A trapped electron with 14 nuclei, in a field

An electron spin 1/2 has H = 200 Sᶻ + Σ A S·I (model values, MHz) with 6 × ¹⁹F (I = 1/2, A = 60) and 8 × ²³Na (I = 3/2, A = 24). Bound the lowest energy E at M = Sᶻ + Σ Iᶻ = −13/2, 1/2 and 21/2.

Bounds are rounded outwards (lower ones down, upper ones up), and the pieces' minima and the coefficients in Hψ/ψ are rounded down. Gains and percentages come from the printed bounds.

A star of bonds has no sign problem, so by Perron–Frobenius each group's total spin K is maximal in the lowest state, K = (3, 12). Give each a piece A S·K + βSᶻ − μm, with m = Sᶻ + Kᶻ. These sum to H − μM if Σβ = 200 + μ, and then E ≥ μM + the sum of their minima. Their lower Breit–Rabi levels are −A/4 − μm − ½√(A²(K+½)² + 2Aβm + β²), or AK/2 ± β/2 − μm in the stretched states m = ±(K+½). With μ = 0, β = (198, 2) gives E ≥ −203.881 − 156.921 = −360.802 at every M.

Barta's bound is E ≥ min Hψ/ψ for any ψ > 0, with the off-diagonal elements made negative. View a group as 2K qubits with n up, and take ψ = Π zⁿ. To the diagonal energy, flip-flops add −Σ|A|z(2K − n)/2 with the electron up, and −Σ|A|n/(2z) with it down.

M = −13/2. The basis state Sᶻ = −1/2, Kᶻ = (3, −9) gives E ≤ −(200 + 60×3 − 24×9)/2 = −82. With μ = −7 the minima are:
  A = 60, β = 47, at m = −3/2: −15 − 10.5 − ½√(210² − 8460 + 47²) ≥ −122.775
  A = 24, β = 146, at m = −13/2: −6 − 45.5 − ½√(300² − 45552 + 146²) ≥ −179.723
So E ≥ −122.775 − 179.723 + 45.5 = −256.998. With z = (1.1, 0.47), Hψ/ψ is at least:
  electron up, Σn = 8: −467.36 + 63n₁ + 17.64n₂, least at (0, 8): −326.24
  electron down, Σn = 9: 134 − 57.273n₁ − 37.532n₂, least at (6, 3): −322.234
So E ≥ −326.24 by Barta. Diagonalizing 14 states certifies [−234.222, −234.221], with ⟨Kᶻ⟩ ≈ (−0.50, −5.97).

M = 1/2. The basis state Sᶻ = −1/2, Kᶻ = (3, −2) gives E ≤ −(200 + 60×3 − 24×2)/2 = −166. With μ = −5.6 the minima are:
  A = 60, β = 42, at m = 1/2: −15 + 2.8 − ½√(210² + 2520 + 42²) ≥ −122.182
  A = 24, β = 152.4, at m = −1/2: −6 − 2.8 − ½√(300² − 3657.6 + 152.4²) ≥ −174.306
So E ≥ −122.182 − 174.306 − 2.8 = −299.288. With z = (1.4, 1.5), Hψ/ψ is at least:
  electron up, Σn = 15: −818 + 72n₁ + 30n₂, least at (0, 15): −368
  electron down, Σn = 16: 134 − 51.429n₁ − 20n₂, least at (6, 10): −374.574
So E ≥ −374.574 by Barta. Diagonalizing 14 states certifies [−278.380, −278.379], with ⟨Kᶻ⟩ ≈ (0.96, −0.23).

M = 21/2. The basis state Sᶻ = −1/2, Kᶻ = (3, 8) gives E ≤ −(200 + 60×3 + 24×8)/2 = −286. With μ = −4 the minima are:
  A = 60, β = 63, at m = 5/2: −15 + 10 − ½√(210² + 18900 + 63²) ≥ −134.392
  A = 24, β = 133, at m = 17/2: −6 + 34 − ½√(300² + 54264 + 133²) ≥ −173.217
So E ≥ −134.392 − 173.217 − 42 = −349.609. With z = (3.62, 10.5), Hψ/ψ is at least:
  electron up, Σn = 25: −3809.6 + 138.6n₁ + 138n₂, least at (1, 24): −359
  electron down, Σn = 26: 134 − 38.288n₁ − 13.143n₂, least at (6, 20): −358.588
So E ≥ −359 by Barta. Diagonalizing 11 states certifies [−329.518, −329.517], with ⟨Kᶻ⟩ ≈ (2.49, 8.43).

Each bound's distance from the upper end of E's enclosure, relative to that end's gain below the basis state. The last two bounds optimize a log ψ that is quadratic in the n's:
M | gain | pieces | Barta | quadratic, lower | quadratic, upper
−13/2 | 152.221 | 15% | 60% | −234.62 (0.26%) | −234.221 (<0.01%)
1/2 | 112.379 | 19% | 86% | −280.49 (1.9%) | −278.368 (<0.01%)
21/2 | 43.517 | 46% | 68% | −332.77 (7.5%) | −329.486 (0.071%)